Quantum bond vibrations in the cation of fulvalene, C₁₀H₈⁺

In a Su–Schrieffer–Heeger model without Coulomb terms, 9 π electrons in all, each of spin ½, move on 10 carbon atoms, bonded along 1–2–3–4–5–6–7–8–9–10–6, 1–5. The one-electron matrix h has −t on each of the 11 bonds, and each t is the coordinate of its own untruncated oscillator, with the potential (t − 1)²/κ and the quantum ω. In units of an unstrained bond's hopping, κ = 0.4 and ω = 0.1. Enclose the ground energy E, counted from the free oscillators' zero-point energy.

Bounds are rounded outwards (lower ones down, upper ones up), and both terms of a bond's energy are rounded so as to lower it. The tables' gaps come from the printed numbers.

At t = 1, det(x + h) = (x − 1)(x² + x − 1)²(x² − x − 3)(x³ − 4x + 1). The occupied Hückel levels are −2.303, −1.861, −1.000, −0.618, −0.618, the last singly, which before rounding give −12.181. A Lewis structure that doubles 1–2, 3–4, 5–6, 7–8, at t = 1.4, gives E ≤ −4·2.4 = −9.6.

At any geometry the electrons' energy is at least −tr|X| − μ, with X = h − μ, and tr|X| ≤ tr(A + XA⁻¹X)/2 for every matrix A > 0. That is quadratic in the t's, so H lies above a set of softened harmonic oscillators. For μ = 0 and a diagonal A, each atom adds −A/2. A bond gains −ct², with c the mean of 1/A on its two atoms, and its ground energy is −c/(1 − κc) + (ω/2)(√(1 − κc) − 1).
A = 1.9, as in McClelland's bound, gives E ≥ −10·0.95 − 11(0.6667 + 0.0056) = −16.8953. Better, take A = 1.8 on the eight atoms with two bonds and 2.2 on the two atoms with three bonds:
six bonds of type 2–2: c = 5/9, 1 − κc = 7/9, energy −0.7143 − 0.006
four bonds of type 2–3: c = 50/99, 1 − κc = 79/99, energy −0.633 − 0.0054
one bond of type 3–3: c = 5/11, 1 − κc = 9/11, energy −0.5556 − 0.0048
So E ≥ −(8·1.8 + 2·2.2)/2 − 6·0.7203 − 4·0.6384 − 1·0.5604 = −16.8358.

From above, relaxing the bonds to t = 1 + κp, with p the bond order, moves the levels to −2.80, −2.28, −1.23, −0.88, −0.76, at an elastic cost of 1.483. From the unrounded levels, that determinant gives E ≤ −13.646, and mixing in states with one phonon and one electron–hole pair gives E ≤ −13.678 (20 ms). The tables give upper minus lower bound relative to the upper bound's gain over Hückel, here 1.497. The choice A = |X|, with μ at the Fermi level, makes the inequality exact at one geometry, but here μ lies on the half-filled level, so |X| is singular. The first two rows are worked above, and the last bound is a separate certificate with a full matrix A.
A | E ≥ | gap
a number | −16.8953 | 215%
by number of bonds | −16.8358 | 211%
optimized (8 ms) | −14.001 | 22%

The optimized A leaves frequencies of 0.38, 0.38, 0.43, 0.43, 0.63, 0.63, 0.77, 0.80, 0.82, 0.86, 0.88 times ω. Against the determinant it loses 0.355, 44% of that in the potential's minimum and 56% in zero-point energy, while the phonon admixture gains 0.032. Uncertified:
bonds | relaxed t | mean t in the lower bound
1–2, 3–4 | 1.24 | 1.28
1–5, 4–5 | 1.16 | 1.16
2–3 | 1.23 | 1.19
5–6 | 1.28 | 1.27
6–7, 6–10 | 1.15 | 1.16
7–8, 9–10 | 1.34 | 1.28
8–9 | 1.15 | 1.19

one change | range of relaxed t | E ≥, optimized A | E ≤ | gap
ω = 0.03 | as above | −13.844 | −13.656 | 13%
ω = 0.3 | as above | −14.338 | −13.729 | 39%
ω = 0.5 | as above | −14.615 | −13.770 | 53%
ω = 1 | as above | −15.202 | −13.844 | 82%
κ = 0.1 | 1.04 to 1.08 | −12.693 | −12.554 | 37%
κ = 0.2 | 1.08 to 1.17 | −13.136 | −12.927 | 28%
κ = 0.3 | 1.11 to 1.25 | −13.570 | −13.302 | 24%
κ = 1.2 | 1.34 to 2.08 | −17.502 | −16.739 | 17%
κ = 1.5 | 1.39 to 2.37 | −18.853 | −17.907 | 17%